Vibrational levels v = 0 to 7 of ⁶⁵Cu²⁸Si

The ²Π state of ⁶⁵Cu²⁸Si, not rotating and with electron spin ignored, is modelled in cm⁻¹ on the whole line by

H = −1.457 d²/dx² + V, V = 17950y² − 600y³ + 1000y⁴ + 800y⁵ + 2200y⁶, y = 1 − e⁻ˣ < 1.

Here x = 1.3(r − 2.246) for a bond length r in Å, and the reduced mass 19.552 u gives the kinetic coefficient K = 1.457. V was fitted to B3LYP/def2-TZVPP energies from 1.99 to 2.65 Å (rms error 0.3 cm⁻¹ about its unrounded minimum) and made to keep a single well outside that range; the rounded numbers define H.

Enclose the eigenvalues E₀ < … < E₇. Could a single Morse curve have these 8 levels? All claims are about this model, not about experiment.

Bounds, including derived ones and any figure marked "at least", are rounded outwards (lower ones down, upper ones up). Unless stated otherwise, widths and differences come from the printed numbers.

A lower bound on E₇ from a trial function needs one on E₈ first. The Morse curve M = 18100(y − 0.001)² − 9 lies under V, since V − M ≈ 8.982 + 36.2y − 150y² − 600y³ + 1000y⁴ + 800y⁵ + 2200y⁶ is never negative for y ≤ 1 (Sturm's theorem). Its levels, 324.4625(v + ½) − 1.457(v + ½)² − 9, are lower bounds by the min–max principle: E₀ ≥ 152.8, E₁ ≥ 474.4, E₂ ≥ 793.0, E₃ ≥ 1108.7, E₄ ≥ 1421.5, E₅ ≥ 1731.4, E₆ ≥ 2038.4, E₇ ≥ 2342.5 and E₈ ≥ 2643.6.

As trial functions take φ_v = exp(−(110.77 − v)x − 111.4e⁻ˣ) L_v^(221.54 − 2v)(222.8e⁻ˣ), with L a Laguerre polynomial. They are the eigenfunctions of a Morse curve close to 18081(y − 0.00117)², and their mean energies ε and variances σ² are rational. Kato's inequalities, ε − σ²/(β − ε) ≤ E_v ≤ ε + σ²/(ε − α) for E_(v−1) ≤ α < ε < β ≤ E_(v+1), pass each level's best bound so far to its neighbour. Going down, the first step is 2348.6721 − 28.58/(2643.6 − 2348.6721) for E₇. Going up from E₀ ≤ 161.422, the first step is 482.0473 + 12.33/320.6253 for E₁.

v | ε | σ² | lower | upper
0 | 161.4216 | 5.726 | 161.403 | 161.422
1 | 482.0473 | 12.33 | 482.008 | 482.086
2 | 799.9040 | 13.44 | 799.861 | 799.947
3 | 1115.0217 | 12.16 | 1114.982 | 1115.061
4 | 1427.4294 | 11.00 | 1427.393 | 1427.465
5 | 1737.1556 | 12.05 | 1737.116 | 1737.195
6 | 2044.2276 | 17.25 | 2044.170 | 2044.284
7 | 2348.6721 | 28.58 | 2348.575 | 2348.766

Lehmann's method uses all functions at once: if (H − λ)(H − 2643.6) is negative on a j-dimensional space, at least j levels lie between λ and 2643.6, and as at most 8 lie below that, E_(8−j) > λ. Take exp(−(103.77 + k)x − 111.4e⁻ˣ) for k = 0, …, N − 1, which span φ₀ to φ₇ at N = 8. With Ritz values from above, the widths for some of the levels, in parts per million of the fundamental (320.6 cm⁻¹), are as follows. The first row is the table above, and the others are taken before rounding. Only the first row's time includes optimizing the exponents.

functions | E₀ | E₁ | E₃ | E₅ | E₆ | E₇ | time
one each | 59 | 240 | 250 | 250 | 360 | 600 | 800 ms
N = 8 | <0.001 | 0.0020 | 1.1 | 29 | 72 | 260 | 10 ms
N = 12 | <0.001 | <0.001 | <0.001 | <0.001 | 0.049 | 5.6 | 10 ms
N = 16 | <0.001 | <0.001 | <0.001 | <0.001 | <0.001 | <0.001 | 20 ms

For v = 2, 3 and 4, ε is provably below E_v (by up to 0.0034), so the mean alone would have been a false upper bound. The best of these enclosures for ⁶⁵Cu²⁸Si, rounded outwards, are:

v | E_v | E_v − 2E_(v−1) + E_(v−2)
0 | [161.40515, 161.40516] | –
1 | [482.04236, 482.04237] | –
2 | [799.90535, 799.90536] | [−2.77424, −2.77420]
3 | [1115.02514, 1115.02515] | [−2.74322, −2.74318]
4 | [1427.43155, 1427.43156] | [−2.71340, −2.71336]
5 | [1737.15322, 1737.15323] | [−2.68476, −2.68472]
6 | [2044.21759, 2044.21760] | [−2.65732, −2.65728]
7 | [2348.65090, 2348.65091] | [−2.63108, −2.63104]

A Morse spectrum has equal second differences, so these levels are not one. Extrapolating it from the lowest three gives 21E₂ − 35E₁ + 15E₀ for v = 7. That lies in [2347.60665, 2347.60736], and is too low by at least 1.0 cm⁻¹.

Gaps and ratios use the printed bounds unless stated. Intermediate decimals and uncertified values are each rounded from full precision.